Sums of squares for the gap of a 6-state chain with a matrix-product ground state

On an infinite chain with the states |0⟩, |1⟩, |2⟩, |3⟩, |4⟩, |5⟩, Ω has amplitudes ⋯A(s₁)A(s₂)⋯, where
A(0) = [[0,0,0], [0,0,1], [2,0,0]]
A(1) = [[0,0,0], [0,0,0], [0,1,0]]
A(2) = [[0,0,2], [0,0,0], [0,0,0]]
A(3) = [[0,2,0], [0,0,−2], [0,0,0]]
A(4) = [[0,0,0], [0,0,0], [0,0,2]]
A(5) = [[0,1,0], [0,0,2], [0,0,0]]
In H = Σhᵢ, each h projects 2 adjacent sites on the kernel of their density matrix in Ω. Bound the bulk gap Δ.

All bounds are rounded outwards (lower ones down, upper ones up). The percentage width comes from the printed bounds, as does the percentage after “at least”, which is rounded down.

The entries of A(s₁)A(s₂) give the 2-site states that occur in Ω:
(1,1): 4|20⟩
(1,2): 2|21⟩
(1,3): 4|24⟩ + 2|30⟩ − 4|33⟩ + 4|35⟩ + |50⟩ − 2|53⟩ + 2|55⟩
(2,1): 2|00⟩ − 4|30⟩ + 4|50⟩
(2,2): |01⟩ − 2|31⟩ + 2|51⟩
(2,3): 2|04⟩ − 4|34⟩ + 4|54⟩
(3,1): 4|40⟩
(3,2): 4|03⟩ + 2|05⟩ + 2|41⟩
(3,3): 4|02⟩ + |10⟩ − 2|13⟩ + 2|15⟩ + 4|44⟩
They span 9 of 36 dimensions. Products of length 2 span all 3×3 matrices and 3 sites have exactly 9 zero-energy states. So on any longer stretch those differ only by their end indices, and Ω is the infinite chain's only one. The range of h, split into the parts P that it does not mix, is the orthogonal complement, spanned by these vectors:
P₁: |11⟩; |12⟩; |14⟩; |22⟩; |23⟩; |25⟩; |32⟩; |42⟩; |43⟩; |45⟩; |52⟩
P₂: |24⟩ + |33⟩; |24⟩ − |35⟩; |53⟩ + |55⟩; |24⟩ + |53⟩ − |55⟩; 2|00⟩ + |30⟩ + |53⟩; |24⟩ − 2|30⟩ − 2|50⟩ − |53⟩
P₃: |31⟩ + |51⟩; 2|01⟩ + |31⟩
P₄: |02⟩ − |44⟩; |13⟩ + |15⟩; |02⟩ + |13⟩ − |15⟩; 2|10⟩ + |13⟩
P₅: |05⟩ − |41⟩; |03⟩ − |05⟩ − |41⟩
P₆: |34⟩ + |54⟩; 2|04⟩ + |34⟩

The transfer map E(X) = ΣA(s)XA(s)ᵀ is [[0,5,4], [0,0,9], [4,1,4]] on X₁₁,X₂₂,X₃₃ and [[0,−2,0], [0,0,2], [0,0,0]] on X₁₂,X₂₃,X₃₁ (likewise transposed). From x⁶(x − 9)(x² + 5x + 20) = 0 its top eigenvalue is λ = 9, with left eigenvector L = diag(36, 29, 81) and right R = diag(1, 1, 1). The next in modulus is 4.47e^(±0.69πi), so the correlation length is 1.43.

One site has density matrix [[353,0,0,−58,0,58], [0,81,0,0,0,0], [0,0,144,0,0,0], [−58,0,0,260,0,−44], [0,0,0,0,324,0], [58,0,0,−44,0,152]]/1314. A single mode Σₓe^(ikx)(Oₓ − ⟨O⟩)Ω is orthogonal to Ω, so Δ is at most its energy f/S, where f and S are the Fourier sums over all x of ⟨O₀†HOₓ⟩ and of the connected Cₓ = ⟨O₀†Oₓ⟩. Cₓ and S come from unrounded values. The 9 best distinct bounds from the |s⟩⟨t|, with k the best multiple of π/2 or π/3 for each O:
O | ⟨O⟩ | C₀, C₁, C₂ | f | k | S | Δ ≤
|0⟩⟨0| | 0.269 | 0.196, −0.0624, −0.00361 | 0.129 − (16/2993) cos k | 2π/3 | 0.311 | 0.424
|0⟩⟨1| | 0 | 9/146, 0, 0 | 0.0563 | 0 | 9/146 | 0.914
|0⟩⟨4| | 0 | 18/73, 0, 0 | 0.219 | 0 | 18/73 | 0.889
|1⟩⟨1| | 9/146 | 0.0578, −81/21316, 65/21316 | 637/8979 | π | 585/8176 | 0.992
|2⟩⟨2| | 8/73 | 520/5329, −64/5329, 0.00964 | 0.1027 | π | 72/511 | 0.729
|3⟩⟨2| | 0 | 8/73, 0, 0 | 0.0955 | 0 | 8/73 | 0.872
|3⟩⟨3| | 130/657 | 0.159, 0.00955, −0.0174 | 0.1917 + 0.02681 cos k | 2π/3 | 0.1854 | 0.962
|3⟩⟨5| | −22/657 | 0.115, −0.0255, −0.00548 | 0.1327 − 0.01341 cos k | 2π/3 | 0.1711 | 0.815
|4⟩⟨4| | 18/73 | 990/5329, 260/5329, −0.0121 | 0.1923 + (400/2993) cos k | π | 45/511 | 0.667
Optimizing a plane wave of one tensor B that replaces the A's on 1, 2 sites (45, 270 parameters, 0.3 s) gives Δ ≤ 0.163, 0.144 at k = 11π/16.

Lower bounds. Let εₘ be the least nonzero level of m consecutive terms with open ends. Terms more than 1 apart commute, so their products are ≥ 0, and ‖h‖ ≤ 1. Squaring the block and adding its translates, as Knabe did, then gives Δ ≥ (mεₘ − 1)/(m − 1), which no length below makes positive. More flexibly, a semidefinite program makes Σᵢⱼhᵢhⱼ/(m − |i − j|) − γΣhᵢ/m + Y⊗1 − 1⊗Y ≥ 0 on the block, where Y acts on the excited states of m − 1 terms, within each class of strings that they connect. Over all translates Y cancels and only distant products are missing, so H² ≥ γH and Δ ≥ γ.
m | largest matrix | εₘ ≥ | unknowns in Y | γ | seconds
2 | 44 | 0.2151 | 51 | fails (≈ −0.27) | 0.1
3 | 173 | 0.2075 | 1616 | 0.0733 | 3

What mattered at m = 3. Each version of that inequality is limited by a worst block state (uncertified), whose products at distance 0, 1, … add up to about the best γ, in units of its energy. With Y = 0 it has 26, 53, 21% of its energy on successive terms, whereas Y forces equal shares.
version | % of its energy in the leading parts of h | products by distance | γ
Y = 0 | P₄: 56, P₅: 25, P₂: 19 | 1.000, −1.191, 0.057 | none
no products beyond distance 1 | P₄: 49, P₂: 26, P₅: 25, the rest: <1 | 1.000, −1.226 | none
full | P₄: 46, P₂: 28, P₅: 26, the rest: <1 | 1.0000, −1.0042, 0.0775 | 0.0733
The best trial state puts ≈0, 26, ≈0, 51, 23, <1% of its energy in P₁, P₂, P₃, P₄, P₅, P₆.

So 0.0733 ≤ Δ ≤ 0.144, a width of 49% of the upper bound. The level ε₃ exceeds Δ by at least 44%. A ring of 5 sites has gap 0.178 (uncertified), but these bounds are for the infinite chain.